Order of two Bloch levels at U in an orthorhombic lattice with space group Pmmm

A particle in the infinite continuum has H = −∇² + V, with

V = 0.3 C₁ − 0.3 C₂ + 0.3 C₃
C₁ = cos y
C₂ = cos x cos y
C₃ = cos y cos z

The coordinates are the phases bᵢ·r of the cell's reciprocal basis, so ∇² = ∂x² + 0.75∂y² + 1.25∂z², with energies in units of ħ²b₁²/2m. Reciprocal vectors G = (h, j, l) have integer entries, and |G|² = h² + 0.75j² + 1.25l².

At Bloch vector k = (1/2, 0, 1/2), sector A is even under (x, y, z) → (x, −y, z), and odd under (−x, y, z) and (x, y, −z). Sector B is even under (x, −y, z) and (−x, y, z), and odd under (−x, y, −z). Bound their lowest levels, E_A and E_B, and Δ = E_B − E_A.

Bounds are rounded outwards (lower ones down, upper ones up). Percentages and bounds on Δ come from the printed numbers.

Term by term, V ≥ v = −(0.3×1 + 0.3×1 + 0.3×1) = −0.9.

Sector A has symmetrized waves of kinetic energy 0.5625, 1.3125, 2.5625, …, of which nine are needed.

function | kinetic energy t | mean square
f₁ = sin(x/2) sin(z/2) | 0.5625 | 1/4
f₂ = sin(x/2) cos y sin(z/2) | 1.3125 | 1/8
f₃ = sin(3x/2) sin(z/2) | 2.5625 | 1/4
f₄ = sin(x/2) sin(3z/2) | 3.0625 | 1/4
f₅ = sin(3x/2) cos y sin(z/2) | 3.3125 | 1/8
f₆ = sin(x/2) cos 2y sin(z/2) | 3.5625 | 1/8
f₇ = sin(x/2) cos y sin(3z/2) | 3.8125 | 1/8
f₈ = sin(3x/2) cos 2y sin(z/2) | 5.5625 | 1/8
f₉ = sin(x/2) cos 2y sin(3z/2) | 6.0625 | 1/8

C₁f₁ = f₂
C₂f₁ = −(1/2) f₂ + (1/2) f₅
C₃f₁ = −(1/2) f₂ + (1/2) f₇
Vf₁ = 0.3 f₂ − 0.15 f₅ + 0.15 f₇
C₁f₂ = (1/2) f₁ + (1/2) f₆
C₂f₂ = −(1/4) f₁ + (1/4) f₃ − (1/4) f₆ + (1/4) f₈
C₃f₂ = −(1/4) f₁ + (1/4) f₄ − (1/4) f₆ + (1/4) f₉
Vf₂ = 0.15 f₁ − 0.075 f₃ + 0.075 f₄ + 0.15 f₆ − 0.075 f₈ + 0.075 f₉

So f₁ has energy θ = 0.5625, and squared couplings (after normalization) w₂ = 0.3²/2 = 0.045, w₅ = 0.15²/2 = 0.01125 and w₇ = 0.15²/2 = 0.01125. Orthogonal to f₁ and f₂, H ≥ t + v ≥ 2.5625 − 0.9 = 1.6625. So E = 0.494 is a lower bound if the Schur complement of H − E on f₁ and f₂ is nonnegative. Each other function lowers that by at most the product of its couplings over t + v − E, which leaves 1/4 × [[a, b], [b, c]], with
a = 0.0685 − 0.01125/1.9185 − 0.01125/2.4185 ≥ 0.0579
c = 0.40925 − 0.005625/1.1685 − 0.005625/1.6685 − 0.01125/2.1685 − 0.0028125/4.1685 − 0.0028125/4.6685 ≥ 0.3945
b = 0.15
As a > 0 and ac ≥ b², E_A ≥ 0.494. From above, f₁ + u f₂ has energy (0.5625 + 0.3 u + 0.65625 u²)/(1 + 0.5 u²), and u = −0.37 gives E_A ≤ 0.507.

Sector B starts at t = 0.5625, 1.3125, 2.5625, …, of which eleven are needed.

function | t | mean square
g₁ = cos(x/2) sin(z/2) | 0.5625 | 1/4
g₂ = cos(x/2) cos y sin(z/2) | 1.3125 | 1/8
g₃ = cos(3x/2) sin(z/2) | 2.5625 | 1/4
g₄ = cos(3x/2) cos y sin(z/2) | 3.3125 | 1/8
g₅ = cos(x/2) cos 2y sin(z/2) | 3.5625 | 1/8
g₆ = cos(x/2) cos y sin(3z/2) | 3.8125 | 1/8
g₇ = cos(3x/2) sin(3z/2) | 5.0625 | 1/4
g₈ = cos(3x/2) cos 2y sin(z/2) | 5.5625 | 1/8
g₉ = cos(5x/2) sin(z/2) | 6.5625 | 1/4
g₁₀ = cos(3x/2) cos 2y sin(3z/2) | 8.0625 | 1/8
g₁₁ = cos(5x/2) cos 2y sin(z/2) | 9.5625 | 1/8

C₁g₁ = g₂
C₂g₁ = (1/2) g₂ + (1/2) g₄
C₃g₁ = −(1/2) g₂ + (1/2) g₆
Vg₁ = −0.15 g₄ + 0.15 g₆
C₁g₄ = (1/2) g₃ + (1/2) g₈
C₂g₄ = (1/4) g₁ + (1/4) g₅ + (1/4) g₉ + (1/4) g₁₁
C₃g₄ = −(1/4) g₃ + (1/4) g₇ − (1/4) g₈ + (1/4) g₁₀
Vg₄ = −0.075 g₁ + 0.075 g₃ − 0.075 g₅ + 0.075 g₇ + 0.075 g₈ − 0.075 g₉ + 0.075 g₁₀ − 0.075 g₁₁

Here θ = 0.5625, and w₄ = 0.15²/2 = 0.01125 and w₆ = 0.15²/2 = 0.01125. Keeping g₁ and g₄, with E = 0.412 below 1.3125 − 0.9:
a = 0.1505 − 0.01125/2.5005 ≥ 0.146
c = 1.45025 − 0.005625/1.2505 − 0.0028125/2.2505 − 0.005625/3.7505 − 0.0028125/4.2505 − 0.005625/5.2505 − 0.0028125/6.7505 − 0.0028125/8.2505 ≥ 1.4405
b = −0.075
As a > 0 and ac ≥ b², E_B ≥ 0.412. From above, g₁ + u g₄ has energy (0.5625 − 0.15 u + 1.65625 u²)/(1 + 0.5 u²), and u = 0.054 gives E_B ≤ 0.559.

So far −0.095 ≤ Δ ≤ 0.065, which leaves the order open. Now let P project on a sector's n functions of least kinetic energy, listed above or not. Ritz's upper bound ignores the rest. Schur's lower bound keeps the couplings to them, but lowers V to −0.9 among them. Aronszajn's lowers W = V + 0.9 ≥ 0 to WP(PWP)⁻¹PW, and also bounds the second level, which Temple's inequality needs.

sector | n | Ritz (upper) | Schur | Aronszajn | Temple | (upper − best lower)/splitting | time
A | 1 | 0.57 | 0.25 | 0.29 | 0.13 | 491% | 5 ms
A | 3 | 0.507 | 0.495 | 0.495 | 0.476 | 21% | 4 ms
A | 7 | 0.49812 | 0.49781 | 0.49782 | 0.49652 | 0.53% | 4 ms
A | 16 | 0.4978690 | 0.4978657 | 0.4978658 | 0.4978373 | 0.0056% | 5 ms
A | 36 | 0.49786606 | 0.49786604 | 0.49786604 | 0.49786601 | 3.5×10⁻⁵% | 7 ms
B | 1 | 0.57 | 0.41 | 0.41 | no bound | 280% | 4 ms
B | 3 | 0.563 | 0.551 | 0.551 | 0.531 | 21% | 4 ms
B | 7 | 0.554945 | 0.554913 | 0.554914 | 0.554750 | 0.054% | 3 ms
B | 16 | 0.5549202 | 0.5549184 | 0.5549184 | 0.5549001 | 0.0032% | 5 ms
B | 36 | 0.55491863 | 0.55491862 | 0.55491862 | 0.55491859 | 1.8×10⁻⁵% | 7 ms

Hence 0.05705256 ≤ Δ ≤ 0.05705259, and A is lower. Among all the levels at this k (uncertified), E_B is band 4.

First-order perturbation theory gives Δ = 0, missing the splitting. Second order gives 0.5625 − 0.045/0.75 − 0.01125/2.75 − 0.01125/3.25 ≈ 0.494948 for A, which is provably too low, by about 5.1% of |Δ|. For B it gives 0.5625 − 0.01125/2.75 − 0.01125/3.25 ≈ 0.554948, which is provably too high, by about 0.051% of |Δ|.

Against E_B ≈ 0.55491862, at n = 7 the Ritz value, 0.55494407, is 0.00002545 too high and the Schur bound, 0.55491363, is 0.00000499 too low. The omitted part of the state has mean kinetic energy 5.9 and mean potential −0.06 (uncertified), where the bound assumes −0.9. Giving every omitted function the least of their kinetic energies, 5.0625, makes the Schur bound 0.55490409, which multiplies its error by 2.9.